Which occupied and virtual blocks of T1 and T2 matter: 5 electrons in 7 orbitals of HBe···H···SiH₃ with H1 1.29 Å from Be and 2.75 Å from Si

The reacting complex HBe···H···SiH₃, with H1 1.29 Å from Be and 2.75 Å from Si, in a straight line. Its heavy atoms lie along y. Bond lengths in Å: Be–H3 1.28. We keep 5 electrons in 7 delocalized ROHF/6-31G* orbitals of the doublet, named by their main parts, and freeze the other 18. Filled in the mean field: 1 = σ(H1–Be) + σ(Be–H3), 2 = σ(H1–Be) − σ(Be–H3). Half filled: 3 = sp(Si). Empty: 4 = px(Be), 5 = pz(Be), 6 = σ*(H1–Be) − σ*(Be–H3), 7 = σ*(H1–Be) + σ*(Be–H3).

H = Σ h_pq E_pq + ½ Σ (pq|rs)(E_pq E_rs − δ_qr E_ps), where E_pq = a_p†a_q + b_p†b_q, and a and b annihilate up and down electrons. Our bounds are for this finite model, defined by these rounded integrals, with h_pq = h_qp, (pq|rs) = (qp|rs) = (rs|pq) and all others zero. Repulsion integrals under 8 were replaced by their mean field. All energies are in millihartree.
h11 = −1727, h22 = −1695, h33 = −1010, h44 = −1287, h55 = −1287, h66 = −1161, h77 = −776, h12 = −51, h13 = 45, h16 = −64, h17 = −25, h23 = 42, h26 = −28, h27 = −56, h36 = −45, h37 = −1, h67 = −40
(11|11) = 399, (11|22) = 400, (11|33) = 181, (11|44) = 332, (11|55) = 332, (11|66) = 377, (11|77) = 403, (22|22) = 428, (22|33) = 168, (22|44) = 323, (22|55) = 323, (22|66) = 384, (22|77) = 421, (33|33) = 411, (33|44) = 152, (33|55) = 152, (33|66) = 169, (33|77) = 171, (44|44) = 365, (44|55) = 326, (44|66) = 326, (44|77) = 328, (55|55) = 365, (55|66) = 326, (55|77) = 328, (66|66) = 379, (66|77) = 399, (77|77) = 441
(12|12) = 160, (13|13) = 8, (14|14) = 42, (15|15) = 42, (16|16) = 65, (17|17) = 53, (24|24) = 14, (25|25) = 14, (26|26) = 74, (27|27) = 72, (45|45) = 19, (46|46) = 46, (47|47) = 12, (56|56) = 46, (57|57) = 12, (67|67) = 132
(11|12) = 28, (11|13) = −25, (11|16) = 36, (11|17) = 10, (11|23) = −26, (11|26) = 15, (11|27) = 25, (11|36) = 11, (11|67) = 23, (22|12) = −29, (22|13) = −20, (22|16) = 51, (22|23) = −26, (22|26) = −18, (22|27) = 42, (22|36) = 12, (22|67) = −25, (33|12) = 53, (33|13) = 20, (33|16) = 16, (33|17) = 16, (33|23) = 22, (33|26) = 27, (33|27) = 10, (33|36) = −19, (33|67) = 42, (44|13) = −22, (44|16) = −30, (44|23) = −19, (44|27) = −28, (44|36) = 17, (44|37) = 10, (55|13) = −22, (55|16) = −30, (55|23) = −19, (55|27) = −28, (55|36) = 17, (55|37) = 10, (66|13) = −21, (66|16) = 37, (66|23) = −23, (66|27) = 40, (66|36) = 12, (77|13) = −23, (77|16) = 54, (77|23) = −27, (77|27) = 50, (77|36) = 11
(12|13) = −13, (12|16) = 11, (12|17) = 47, (12|26) = 89, (12|36) = −9, (12|67) = 135, (13|67) = −10, (14|46) = −41, (15|56) = −41, (16|17) = 10, (16|27) = 62, (16|67) = 9, (17|26) = 56, (17|67) = 58, (24|47) = −11, (25|57) = −11, (26|27) = −11, (26|67) = 89, (27|37) = −8, (36|67) = −9

We want the energy E of the lowest doublet to within 0.7, using only some blocks of the three-index conditions. A block takes each factor from one class of the mean field's orbitals: occupied (o), {1,2}; singly occupied (s), {3}; virtual (v), {4,5,6,7}. The variational 2-RDM (two-electron reduced density matrix) lower bound, or bootstrap, is a semidefinite program. Its unknowns are the one- and two-body moments (expectation values), and it minimizes ⟨H⟩ under conditions that the true state meets. The moments that it finds, the minimizer, need not be those of any state. They can be taken real, and averaged over spin rotations and the changes of orbitals' signs that leave H unchanged. For an open shell, averaging over rotations makes the program smaller but the bound weaker. We start with the sum rules ⟨N⟩ = 5, ⟨E_pq N⟩ = 5⟨E_pq⟩ and ⟨S²⟩ = ¾, and with ⟨O†O⟩ ≥ 0 for every O that removes two electrons (the P condition), adds two (Q) or moves one (G). At each step we try further conditions, shortlist them, and from that list keep the cheapest that meets the target, or else the cheapest that gains at least three quarters as much as the best. A new block can be a matrix of its own, or share one with other blocks, which adds the entries between them. If it joins the last matrix that we kept, we count only the rise in cost.

For orbital 1, say, α1 = a1†a1, β1 = b1†b1, α1′ = 1 − α1, n1 = E11, m1 = 2 − n1, S1 is its spin, and z1 and d1 project on zero and double occupation. A configuration lists the number of electrons in each orbital. The upper bound comes from a truncated configuration-interaction (CI) trial state, here CISD (up to two electrons moved from 2210000), at −5083.53. Its main configurations, with their weights rounded down, are 2210000 97.9%, 1110011 0.62%, 2010020 0.50%, 0210020 0.24%, 0212000 0.22%, 0210200 0.22%. We build several such states with the help of full CI, which is affordable here, and pick one with a small error. Full CI also guides the search, by showing how much is left to gain. Numbers are computed in floating point unless they are called proved. Proved bounds are rounded outwards. Unproved energies and gains can be off by 1 in their last digit, as we round them so that they add up. Working uses the printed numbers, an expectation value given without working uses the unrounded moments, and a 0 may be a small number rounded.

Step 1. P, Q and G give −5086.81, which leaves a gap of 3.28. We show a few of the moments, rounded, in units of 10⁻⁴. We mostly pick ones that differ a lot from the trial state's, or that a test below depends on.
moment | meaning | trial state | minimizer
z1 | orbital 1 empty | 78 | 121
m2n6 | holes in orbital 2 times electrons in orbital 6 | 268 | 394
S2·S3 | spin correlation of orbital 2 and sp(Si) | 0 | −134
S3·S6 | spin correlation of sp(Si) and orbital 6 | 0 | 53
E41² | a pair from orbital 1 to px(Be) | −949 | −1323
E51² | a pair from orbital 1 to pz(Be) | −949 | −1323
E31E23 | electrons from orbital 1 to sp(Si) and from sp(Si) to orbital 2 | −1 | 197
Against the trial state, the minimizer changes the terms of H that move no electrons by +5.5. Among the others, it saves most on moving a pair from orbital 1 to px(Be) (−1.6), then a pair from orbital 1 to pz(Be) (−1.6), then a pair from orbital 2 to orbital 6 (−1.5).

To find the numbered tests, we scan thousands of simple three-index inequalities at the minimizer, and pick a few that it breaks, favouring short ones with a large estimated gain.

Erdahl's T2 condition is ⟨O†O + OO†⟩ ≥ 0 for any sum O of products of a creator followed by two annihilators. The three-body terms cancel.
(1) This tests the amplitude for moving an electron from orbital 1 to orbital 2 with the T2 operators u = b1†a1b3, v = b1†b2a3 and w = a2†a1a3, writing (u,v) for ⟨u†v + vu†⟩.
(u,u) = ⟨α1β1′β3 + α1′β1β3′⟩ = ⟨α1′ − α1′β1′ − α1′β3 + β1′β3⟩ = 126 − 121 − 69 + 62 = −2, which is already impossible
(v,v) = ⟨β1′β2α3 + β1β2′α3′⟩ = ⟨β2′ − β1′β2′ + β1′α3 − β2′α3⟩ = 133 − 70 + 69 − 25 = 107
(w,w) = ⟨α1α2′α3 + α1′α2α3′⟩ = ⟨α1′ − α1′α2′ − α1′α3 + α2′α3⟩ = 126 − 70 − 62 + 114 = 108
(u,v) = ⟨−a3†b2†b3a1⟩ = −63
(u,w) = ⟨a2†b3†b1a3⟩ = 63
(v,w) = ⟨a2†b2†b1a1⟩ = 52
For O = 3u + v − w, (O,O) = 9(−2) + 107 + 108 + 6(−63) − 6(63) − 2(52) = −663, which is impossible. The trial state gives 407.

T1 is like T2, but for products of three annihilators.
(2) This tests the amplitude for moving an electron from orbital 1 to orbital 2 with the T1 operators u = a2a3b6, v = a1a3b6 and w = a1a3b7.
(u,u) = ⟨α2α3β6 + α2′α3′β6′⟩ = ⟨α2′ − α2′α3 − α2′β6 + α3β6⟩ = 133 − 114 − 103 + 46 = −38, which is already impossible
(v,v) = ⟨α1α3β6 + α1′α3′β6′⟩ = ⟨α1′ − α1′α3 − α1′β6 + α3β6⟩ = 126 − 62 − 62 + 46 = 48
(w,w) = ⟨α1α3β7 + α1′α3′β7′⟩ = ⟨α1′ − α1′α3 − α1′β7 + α3β7⟩ = 126 − 62 − 37 + 24 = 51
(u,v) = ⟨−a2†a1 + a2†a1α3 + a2†a1β6⟩ = −(−4) + (−36) + (−2) = −34
(u,w) = ⟨a1†b7†b6a2⟩ = −24
(v,w) = ⟨−b7†b6α1′ + b7†b6α3⟩ = −4 + 2 = −2
For O = 3u + v + w, (O,O) = 9(−38) + 48 + 51 + 6(−34) + 6(−24) + 2(−2) = −595, which is impossible. The trial state gives 223.

A condition's cost is its number of Lagrange multipliers: one for an equation or inequality, and r(r + 1)/2 for each spin block with r rows, which makes 3724 for P, Q and G. Its least eigenvalue is that of its matrix at the current minimizer, in the moments' units, with a row for each distinct product of operators. Its gain is the rise in the bound when we add it and solve again.
condition | cost | least eigenvalue | gain
T1 on ooo | 3 | 9835 | 0.00
T1 on oos | 11 | 4798 | 0.00
T1 on oov | 146 | −5.5 | 0.01
T1 on oss | 3 | −9.9 | 0.02
T1 on osv | 172 | −79 | 0.33
T1 on ovv | 606 | −7.3 | 0.02
T1 on ssv | 10 | 55 | 0.00
T1 on svv | 157 | 4882 | 0.00
T1 on vvv | 220 | 9780 | 0.00
T2 on o†oo | 39 | −21 | 0.08
T2 on o†os | 46 | −91 | 0.50
T2 on o†ov | 664 | −35 | 0.72
T2 on o†ss | 3 | 64 | 0.00
T2 on o†sv | 172 | 4860 | 0.00
T2 on o†vv | 606 | 9780 | 0.00
T2 on s†oo | 11 | 4871 | 0.00
T2 on s†os | 13 | 4848 | 0.00
T2 on s†ov | 172 | −64 | 0.21
T2 on s†ss | 1 | 4969 | 0.00
T2 on s†sv | 46 | 4896 | 0.00
T2 on s†vv | 157 | 4823 | 0.00
T2 on v†oo | 146 | 9787 | 0.00
T2 on v†os | 172 | 4794 | 0.00
T2 on v†ov | 2608 | −7.1 | 0.04
T2 on v†ss | 10 | −3.7 | 0.00
T2 on v†sv | 664 | −53 | 0.15
T2 on v†vv | 2380 | −9.8 | 0.05
We keep T2 on o†ov, and the gap falls to 2.56.

Step 2.
moment | meaning | trial state | minimizer
m1m2 | holes in orbital 1 times holes in orbital 2 | 63 | 242
m2n6 | holes in orbital 2 times electrons in orbital 6 | 268 | 389
S2·S3 | spin correlation of orbital 2 and sp(Si) | 0 | −130
E31E23 | electrons from orbital 1 to sp(Si) and from sp(Si) to orbital 2 | −1 | 189
E61E72 | electrons from orbital 1 to orbital 6 and from orbital 2 to orbital 7 | −894 | −1013

(3) This tests a diagonal element of T1 on orbitals 2, 3 and 6, with u = a2a3b6.
(u,u) = ⟨α2α3β6 + α2′α3′β6′⟩ = ⟨α2′ − α2′α3 − α2′β6 + α3β6⟩ = 136 − 109 − 99 + 50 = −22, which is impossible. The trial state gives 34.

(4) This tests the amplitude for moving an electron from orbital 1 to orbital 2 with the T2 operators u = b1†a1a3, v = b1†a2a3 and w = b2†a1a3.
(u,u) = ⟨α1β1′α3 + α1′β1α3′⟩ = ⟨α1′ − α1′β1′ − α1′α3 + β1′α3⟩ = 129 − 106 − 58 + 59 = 24
(v,v) = ⟨β1′α2α3 + β1α2′α3′⟩ = ⟨α2′ − β1′α2′ + β1′α3 − α2′α3⟩ = 136 − 67 + 59 − 109 = 19
(w,w) = ⟨α1β2′α3 + α1′β2α3′⟩ = ⟨α1′ − α1′β2′ − α1′α3 + β2′α3⟩ = 129 − 67 − 58 + 22 = 26
(u,v) = ⟨−a2†a1 + a2†a1β1′ + a2†a1α3⟩ = −(−1) + (−3) + (−34) = −36
(u,w) = ⟨b2†b1α1′ − b2†b1α3⟩ = −3 − 26 = −29
(v,w) = ⟨−a2†b2†b1a1⟩ = −46
For O = u + v + w, (O,O) = 24 + 19 + 26 + 2(−36) + 2(−29) + 2(−46) = −153, which is impossible. The trial state gives 65.

From here on we list a block on its own only if its least eigenvalue is negative, and among the six lowest for single blocks. We try only a few shared matrices: up to five that add a block to the last matrix that we kept and, from step 3, up to two that pair new blocks of the other type, T1 or T2. Where there are more to choose from, we compare their least eigenvalues, and favour low ones. We solve with 31 conditions, and list 11.
condition | cost | least eigenvalue | gain
T1 on osv | 172 | −58 | 0.20
T2 on o†os | 46 | −82 | 0.24
T2 on s†ov | 172 | −49 | 0.13
T2 on v†ov | 2608 | −7.6 | 0.03
T2 on v†sv | 664 | −33 | 0.10
T2 on v†vv | 2380 | −9.2 | 0.05
T2 on o†ov and o†oo in one matrix | 327 | −16 | 0.15
T2 on o†ov and o†os in one matrix | 366 | −82 | 0.29
T2 on o†ov and s†ov in one matrix | 812 | −56 | 0.32
T2 on o†ov and v†oo in one matrix | 722 | −13 | 0.32
T2 on o†ov and v†sv in one matrix | 1944 | −37 | 0.12
We keep T2 on o†os, and the gap falls to 2.32.

Step 3.
moment | meaning | trial state | minimizer
d7 | orbital 7 doubly occupied | 19 | 27
m1m2 | holes in orbital 1 times holes in orbital 2 | 63 | 233
S2·S3 | spin correlation of orbital 2 and sp(Si) | 0 | −60
E32 | an electron from orbital 2 to sp(Si) | 29 | 128
E61E72 | electrons from orbital 1 to orbital 6 and from orbital 2 to orbital 7 | −894 | −1006

(5) This tests the spins and occupations of orbitals 4, 6 and 7 with the T2 operators u = b7†a6a7 and v = b4†a4a6.
(u,u) = ⟨α6α7β7′ + α6′α7′β7⟩ = ⟨β7 + α6α7 − α6β7 − α7β7⟩ = 57 + 11 − 44 − 27 = −3, which is already impossible
(v,v) = ⟨α4β4′α6 + α4′β4α6′⟩ = ⟨β4 − α4β4 + α4α6 − β4α6⟩ = 43 − 41 + 18 − 14 = 6
(u,v) = ⟨a4†b7†b4a7⟩ = 3
For O = 2u − v, (O,O) = 4(−3) + 6 − 4(3) = −18, which is impossible. The trial state gives 2.

(6) This tests the amplitude for moving an electron from orbital 2 to sp(Si) with the T1 operators u = a3b3a6, v = b2a3a6 and w = b1a3a7.
(u,u) = ⟨α3β3α6 + α3′β3′α6′⟩ = ⟨1 − α3 − β3 − α6 + α3β3 + α3α6 + β3α6⟩ = 10000 − 4986 − 4986 − 133 + 3 + 48 + 68 = 14
(v,v) = ⟨β2α3α6 + β2′α3′α6′⟩ = ⟨β2′ − β2′α3 − β2′α6 + α3α6⟩ = 133 − 43 − 99 + 48 = 39
(w,w) = ⟨β1α3α7 + β1′α3′α7′⟩ = ⟨β1′ − β1′α3 − β1′α7 + α3α7⟩ = 128 − 61 − 37 + 31 = 61
(u,v) = ⟨b3†b2 − b3†b2α3 − b3†b2α6⟩ = 64 − 27 − (−5) = 42
(u,w) = ⟨−a6†b3†b1a7⟩ = −1
(v,w) = ⟨a7†b1†b2a6⟩ = −23
For O = 4u − 3v − w, (O,O) = 16(14) + 9(39) + 61 − 24(42) − 8(−1) + 6(−23) = −502, which is impossible. The trial state gives 168.

We solve with 32 conditions, and list 12.
condition | cost | least eigenvalue | gain
T1 on oov | 146 | −3.2 | 0.00
T1 on osv | 172 | −6.7 | 0.01
T2 on v†ov | 2608 | −4.1 | 0.01
T2 on v†sv | 664 | −13 | 0.02
T2 on v†vv | 2380 | −7.2 | 0.03
T2 on o†os and o†oo in one matrix | 111 | −20 | 0.04
T2 on o†os and o†ss in one matrix | 19 | −27 | 0.13
T2 on o†os and v†ss in one matrix | 42 | −12 | 0.01
T2 on o†os and v†sv in one matrix | 984 | −13 | 0.02
T2 on o†os and v†vv in one matrix | 2988 | −7.2 | 0.03
T1 on osv and ssv in one matrix | 246 | −22 | 0.11
T1 on osv and ovv in one matrix | 1386 | −15 | 0.02
The last addition has cut the gain of T1 on osv from 0.20 to 0.01. We keep T2 on o†os and o†ss in one matrix, and the gap falls to 2.19.

Step 4.
moment | meaning | trial state | minimizer
m1m2 | holes in orbital 1 times holes in orbital 2 | 63 | 238
m2n6 | holes in orbital 2 times electrons in orbital 6 | 268 | 387
S2·S3 | spin correlation of orbital 2 and sp(Si) | 0 | −43
E32 | an electron from orbital 2 to sp(Si) | 29 | 109
E61E72 | electrons from orbital 1 to orbital 6 and from orbital 2 to orbital 7 | −894 | −1009
Against the trial state, the minimizer changes the terms of H that move no electrons by +4.45. Among the others, it saves most on moving two electrons from orbitals 1 and 2 to orbitals 6 and 7 (−1.58), then a pair from orbital 2 to orbital 6 (−1.22), then a pair from orbital 1 to px(Be) (−1.19).

(7) This tests the amplitude for moving an electron from orbital 2 to sp(Si) with the T1 operators u = a3b3a6, v = b2a3a6 and w = a2a3b3.
(u,u) = ⟨α3β3α6 + α3′β3′α6′⟩ = ⟨1 − α3 − β3 − α6 + α3β3 + α3α6 + β3α6⟩ = 10000 − 4989 − 4989 − 132 + 3 + 50 + 74 = 17
(v,v) = ⟨β2α3α6 + β2′α3′α6′⟩ = ⟨β2′ − β2′α3 − β2′α6 + α3α6⟩ = 135 − 52 − 99 + 50 = 34
(w,w) = ⟨α2α3β3 + α2′α3′β3′⟩ = ⟨α2′ − α2′α3 − α2′β3 + α3β3⟩ = 135 − 80 − 52 + 3 = 6
(u,v) = ⟨b3†b2 − b3†b2α3 − b3†b2α6⟩ = 54 − 25 − (−8) = 37
(u,w) = ⟨−a6†a2 + a6†a2α3 + a6†a2β3⟩ = −23 + 15 + 10 = 2
(v,w) = ⟨−a6†b2†b3a2⟩ = −5
For O = 4u − 3v − w, (O,O) = 16(17) + 9(34) + 6 − 24(37) − 8(2) + 6(−5) = −350, which is impossible. The trial state gives 293.

We solve with 31 conditions, and list 13.
condition | cost | least eigenvalue | gain
T1 on oov | 146 | −2.1 | 0.00
T1 on oss | 3 | −4.5 | 0.00
T1 on osv | 172 | −5.0 | 0.00
T2 on v†ov | 2608 | −5.1 | 0.01
T2 on v†sv | 664 | −15 | 0.01
T2 on v†vv | 2380 | −6.8 | 0.03
T2 on o†os, o†ss and o†oo in one matrix | 127 | −2.4 | 0.01
T2 on o†os, o†ss and v†ov in one matrix | 3376 | −5.1 | 0.04
T2 on o†os, o†ss and v†ss in one matrix | 50 | −13 | 0.02
T2 on o†os, o†ss and v†sv in one matrix | 1048 | −15 | 0.07
T2 on o†os, o†ss and v†vv in one matrix | 3116 | −6.8 | 0.03
T1 on osv and ssv in one matrix | 246 | −18 | 0.05
T1 on oss and osv in one matrix | 207 | −18 | 0.06
We keep T1 on oss and osv in one matrix, and the gap falls to 2.13.

Step 5. The unit is now 10⁻⁵.
moment | meaning | trial state | minimizer
d5 | pz(Be) doubly occupied | 232 | 411
m1m2 | holes in orbital 1 times holes in orbital 2 | 630 | 2372
S2·S3 | spin correlation of orbital 2 and sp(Si) | −2 | −403
E51E65 | electrons from orbital 1 to pz(Be) and from pz(Be) to orbital 6 | 0 | 95
E61E72 | electrons from orbital 1 to orbital 6 and from orbital 2 to orbital 7 | −8942 | −10131

(8) This tests the amplitude for moving an electron from orbital 1 to orbital 6 with the T2 operators u = b5†a5b6, v = α5a1 and w = β5a1.
(u,u) = ⟨α5β5′β6 + α5′β5β6′⟩ = ⟨β5 − α5β5 + α5β6 − β5β6⟩ = 429 − 411 + 136 − 183 = −29, which is already impossible
(v,v) = ⟨α1α5 + α1′α5⟩ = ⟨α5⟩ = 429
(w,w) = ⟨α1β5 + α1′β5⟩ = ⟨β5⟩ = 429
(u,v) = ⟨a5†b6†b5a1⟩ = 34
(u,w) = ⟨−a5†b6†b5a1⟩ = −34
(v,w) = ⟨α5β5⟩ = 411
For O = 2u − v + w, (O,O) = 4(−29) + 429 + 429 − 4(34) + 4(−34) − 2(411) = −352, which is impossible. The trial state gives 0.

We solve with 29 conditions, and list 11.
condition | cost | least eigenvalue | gain
T1 on oov | 146 | −37 | 0.01
T2 on v†ov | 2608 | −49 | 0.02
T2 on v†sv | 664 | −110 | 0.02
T2 on v†vv | 2380 | −82 | 0.04
T1 on oss, osv and oos in one matrix | 91 | −9.8 | 0.01
T1 on oss, osv and oov in one matrix | 466 | −67 | 0.04
T1 on oss, osv and ovv in one matrix | 1278 | −40 | 0.01
T1 on oss, osv and ssv in one matrix | 82 | −178 | 0.13
T1 on oss, osv and svv in one matrix | 493 | −11 | 0.01
T2 on o†vv and v†ov in one matrix | 5646 | −201 | 0.31
T2 on v†ov and v†sv in one matrix | 5832 | −127 | 0.05
We keep T2 on o†vv and v†ov in one matrix, and the gap falls to 1.82.

Step 6. The unit is now 10⁻⁴.
moment | meaning | trial state | minimizer
m1m2 | holes in orbital 1 times holes in orbital 2 | 63 | 187
S2·S3 | spin correlation of orbital 2 and sp(Si) | 0 | −32
E32 | an electron from orbital 2 to sp(Si) | 29 | 117
E62² | a pair from orbital 2 to orbital 6 | −1408 | −1554
E32n6 | an electron from orbital 2 to sp(Si), times electrons in orbital 6 | 5 | −25

(9) This tests the amplitude for moving an electron from orbital 2 to sp(Si) with the T1 operators u = a3b3a6, v = b2a3a6 and w = a2b3a6.
(u,u) = ⟨α3β3α6 + α3′β3′α6′⟩ = ⟨1 − α3 − β3 − α6 + α3β3 + α3α6 + β3α6⟩ = 10000 − 4986 − 4986 − 130 + 3 + 55 + 72 = 28
(v,v) = ⟨β2α3α6 + β2′α3′α6′⟩ = ⟨β2′ − β2′α3 − β2′α6 + α3α6⟩ = 130 − 55 − 92 + 55 = 38
(w,w) = ⟨α2β3α6 + α2′β3′α6′⟩ = ⟨α2′ − α2′β3 − α2′α6 + β3α6⟩ = 130 − 55 − 88 + 72 = 59
(u,v) = ⟨b3†b2 − b3†b2α3 − b3†b2α6⟩ = 59 − 25 − (−9) = 43
(u,w) = ⟨−a3†a2 + a3†a2β3 + a3†a2α6⟩ = −59 + 25 + (−4) = −38
(v,w) = ⟨−a2†b3†b2a3⟩ = −21
For O = 3u − 2v + w, (O,O) = 9(28) + 4(38) + 59 − 12(43) + 6(−38) − 4(−21) = −197, which is impossible. The trial state gives 161.

We solve with 27 conditions, and list 11.
condition | cost | least eigenvalue | gain
T1 on oov | 146 | −0.89 | 0.00
T2 on v†ss | 10 | −0.78 | 0.00
T2 on v†sv | 664 | −12 | 0.01
T2 on v†vv | 2380 | −2.4 | 0.00
T2 on o†vv, v†ov and o†oo in one matrix | 895 | −30 | 0.40
T2 on o†vv, v†ov and s†ov in one matrix | 2060 | −4.7 | 0.02
T2 on o†vv, v†ov and v†ss in one matrix | 394 | −1.4 | 0.00
T2 on o†vv, v†ov and v†sv in one matrix | 4440 | −13 | 0.03
T2 on o†vv, v†ov and v†vv in one matrix | 9580 | −8.4 | 0.16
T1 on oov and vvv in one matrix | 702 | −13 | 0.16
T1 on oov and ovv in one matrix | 1312 | −6.8 | 0.05
We keep T2 on o†vv, v†ov and o†oo in one matrix, and the gap falls to 1.42.

Step 7. The unit is now 10⁻⁵.
moment | meaning | trial state | minimizer
z1 | orbital 1 empty | 780 | 953
S3·S6 | spin correlation of sp(Si) and orbital 6 | −1 | −306
S3·S7 | spin correlation of sp(Si) and orbital 7 | 0 | 217
E12E62 | electrons from orbital 2 to orbital 1 and from orbital 2 to orbital 6 | −159 | −534
E61E72 | electrons from orbital 1 to orbital 6 and from orbital 2 to orbital 7 | −8942 | −9911
Against the trial state, the minimizer changes the terms of H that move no electrons by +4.03. Among the others, it saves most on moving two electrons from orbitals 1 and 2 to orbitals 6 and 7 (−0.88), then two electrons from orbital 2 to orbitals 1 and 6 (−0.67), then a pair from orbital 1 to px(Be) (−0.65).

(10) This tests the amplitude for moving two electrons from orbital 2 to orbitals 1 and 6 with the T2 operators u = b1†a1a2, v = b2†a1a2 and w = b2†a1a6.
(u,u) = ⟨α1β1′α2 + α1′β1α2′⟩ = ⟨β1′ − α1′β1′ + α1′α2′ − β1′α2′⟩ = 1284 − 953 + 133 − 424 = 40
(v,v) = ⟨α1α2β2′ + α1′α2′β2⟩ = ⟨β2′ + α1′α2′ − α1′β2′ − α2′β2′⟩ = 1157 + 133 − 424 − 799 = 67
(w,w) = ⟨α1β2′α6 + α1′β2α6′⟩ = ⟨α1′ − α1′β2′ − α1′α6 + β2′α6⟩ = 1284 − 424 − 536 + 847 = 1171
(u,v) = ⟨−b2†b1 + b2†b1α1′ + b2†b1α2′⟩ = −(−40) + (−35) + 38 = 43
(u,w) = ⟨−a6†b1†b2a2⟩ = 267
(v,w) = ⟨−a6†a2α1′ + a6†a2β2′⟩ = −35 + 7 = −28
For O = 5u − 2v − w, (O,O) = 25(40) + 4(67) + 1171 − 20(43) − 10(267) + 4(−28) = −1203, which is impossible. The trial state gives 701.

We solve with 24 conditions, and list 8.
condition | cost | least eigenvalue | gain
T2 on s†ov | 172 | −14 | 0.00
T2 on v†sv | 664 | −143 | 0.02
T2 on v†vv | 2380 | −25 | 0.02
T2 on o†vv, v†ov, o†oo and s†os in one matrix | 521 | −47 | 0.06
T2 on o†vv, v†ov, o†oo and s†ov in one matrix | 2204 | −90 | 0.05
T2 on o†vv, v†ov, o†oo and v†oo in one matrix | 1994 | −29 | 0.09
T2 on o†vv, v†ov, o†oo and v†sv in one matrix | 4728 | −154 | 0.04
T2 on o†vv, v†ov, o†oo and v†vv in one matrix | 10140 | −58 | 0.17
We keep T2 on o†vv, v†ov, o†oo and v†vv in one matrix, and the gap falls to 1.25.

We stop here, at our limit of seven steps.

T2′ extends T2 by letting each of its two squares add its own single annihilators, on any of the same orbitals, to O.
These seven additions cost 17617, and fall short of the target. Leaving out each matrix in turn would lose 0.00, 0.21, 0.09 and 0.88. For comparison, P, Q and G would leave 1.52 with all of T1 at a cost of 6958, or 0.50 with all of T2′ at a cost of 74781.

For the member of the multiplet with Sz = S, which S₊ annihilates, instead of the average over rotations, P, Q and G alone would cost 10675 and leave an energy gap of 1.94.

For the conditions that we kept, the Lagrange multipliers write H as a constant plus terms with nonnegative expectation values (a sum-of-squares certificate, too long to print). Rounding them and the trial state, checking in exact arithmetic and rounding the result outwards proves −5084.79 ≤ E ≤ −5083.52.
Evaluating the certificate in the trial state shows where the remaining gap is, rounded so as to add up: 0.24 in P, 0.27 in Q, 0.51 in G, 0.05 in T2 on o†os and o†ss in one matrix, 0.02 in T1 on oss and osv in one matrix and 0.16 in T2 on o†vv, v†ov, o†oo and v†vv in one matrix. The other condition has under 0.01. Full CI gives −5084.01, so 0.48 of the gap is the trial state's own error.